Ground state of a quantum graph with two independent loops and six Dirichlet ends

The wires are AB, AD, AE, BC, CE, DF, DG, GH, GJ, HI, IL, JK, JL, BO, CO, EO, HO, IO, LO of length 1. On each, the Hamiltonian is −d²/dx². At an end marked O, ψ = 0. At the vertices A to L, ψ is continuous and its outgoing slopes add up to zero. Bound the lowest level λ₁.

Bounds are rounded outwards (lower ones down, upper ones up), and the tabulated energies are rounded up. Gaps come from the printed bounds.

The total length is 19, and cutting DF or JK would isolate a part from O, so rearrangement onto an interval with one free end gives λ₁ ≥ π²/1444 ≥ 0.00683.

The torsion function w solves −w″ = 1. Its vertex values, named after the vertices, obey Σ(own − neighbour's)/ℓ = Σℓ/2, summed over a vertex's wires, of lengths ℓ:

6A − 2B − 2D − 2E = 3
−2A + 6B − 2C = 3
−2B + 6C − 2E = 3
−2A + 6D − 2F − 2G = 3
−2A − 2C + 6E = 3
−2D + 2F = 1
−2D + 6G − 2H − 2J = 3
−2G + 6H − 2I = 3
−2H + 6I − 2L = 3
−2G + 6J − 2K − 2L = 3
−2J + 2K = 1
−2I − 2J + 6L = 3

So (A, B, C, D, E, F, G, H, I, J, K, L) = (2065, 1317, 1130, 2805, 1317, 3057, 2537, 1519, 1264, 2531, 2783, 1517)/504.

wire | ℓ | w, with x from the first end | maximum | ∫w | ∫w²
AB | 1 | 295/72 − 62x/63 − x²/2 | 4.097 at A | 3.4385 | 12.01
AD | 1 | 295/72 + 124x/63 − x²/2 | 5.565 at D | 4.9147 | 24.34
AE | 1 | 295/72 − 62x/63 − x²/2 | 4.097 at A | 3.4385 | 12.01
BC | 1 | 439/168 + 65x/504 − x²/2 | 2.621 at x = 65/504 | 2.5109 | 6.32
CE | 1 | 565/252 + 439x/504 − x²/2 | 2.621 at x = 439/504 | 2.5109 | 6.32
DF | 1 | 935/168 + x − x²/2 | 6.065 at F | 5.8988 | 34.82
DG | 1 | 935/168 − 2x/63 − x²/2 | 5.565 at D | 5.3829 | 29.00
GH | 1 | 2537/504 − 383x/252 − x²/2 | 5.034 at G | 115/28 | 17.21
GJ | 1 | 2537/504 + 41x/84 − x²/2 | 5.153 at x = 41/84 | 46/9 | 26.12
HI | 1 | 217/72 − x/168 − x²/2 | 3.014 at H | 2.8442 | 8.11
IL | 1 | 158/63 + 505x/504 − x²/2 | 3.010 at L | 2.8423 | 8.10
JK | 1 | 2531/504 + x − x²/2 | 5.522 at K | 5.3552 | 28.70
JL | 1 | 2531/504 − 127x/84 − x²/2 | 5.022 at J | 4.0992 | 17.14
BO | 1 | 439/168 − 355x/168 − x²/2 | 2.613 at B | 1.3899 | 2.50
CO | 1 | 565/252 − 439x/252 − x²/2 | 2.242 at C | 1.2044 | 1.87
EO | 1 | 439/168 − 355x/168 − x²/2 | 2.613 at E | 1.3899 | 2.50
HO | 1 | 217/72 − 181x/72 − x²/2 | 3.014 at H | 1.5903 | 3.29
IO | 1 | 158/63 − 253x/126 − x²/2 | 2.508 at I | 1.3373 | 2.31
LO | 1 | 1517/504 − 1265x/504 − x²/2 | 3.010 at L | 1.5883 | 3.28

For a positive function, the least value of −w″/w is a lower bound (Barta), so λ₁ ≥ 1/max w ≥ 0.1648. As a trial state, w gives λ₁ ≤ ∫w/∫w² ≈ 60.954/245.95, at most 0.2479.

Grounding one more vertex (ψ = 0 there) gives a lowest level of at most λ₂. The new torsion function peaks at 4.602 for A, 5.184 for B, 5.459 for C, 11/3 for D, 5.184 for E, 4.520 for F, 64/23 for G, 4.844 for H, 5.449 for I, 4.321 for J, 5.135 for K and 5.232 for L. With G grounded it has A = 59/23, B = 45/23, C = 83/46, D = 105/46, E = 45/23, F = 64/23, H = 16/17, I = 45/34, J = 30/17, K = 77/34, L = 26/17 and peaks at F, so Barta gives λ₂ ≥ 0.359.

The energy of w is 60.954/245.95 ≈ 0.24783, and its variance is 19/245.95 − 0.24783² ≈ 0.01583. Temple's bound is 0.24783 − 0.01583/(0.359 − 0.24783), so λ₁ ≥ 0.1054, no better than Barta's 0.1648. Each further step solves −v″ = w and replaces w by v. The table gives its energy and variance, and Temple's bound both with λ₂ ≥ 0.359 and with λ₂ ≥ 0.526, which an exact count of levels proves.

step | upper | variance | lower, with 0.359 | with 0.526 | smaller gap/upper | time so far
1 | 0.2479 | 0.01583 | 0.1054 | 0.1909 | 23% | <1 ms
2 | 0.2375 | 0.00045 | 0.2337 | 0.2359 | 0.67% | 3 ms
3 | 0.236892 | 3.06×10⁻⁵ | 0.23664 | 0.23678 | 0.047% | 5 ms
4 | 0.2368396 | 3.1×10⁻⁶ | 0.236814 | 0.236828 | 0.0049% | 8 ms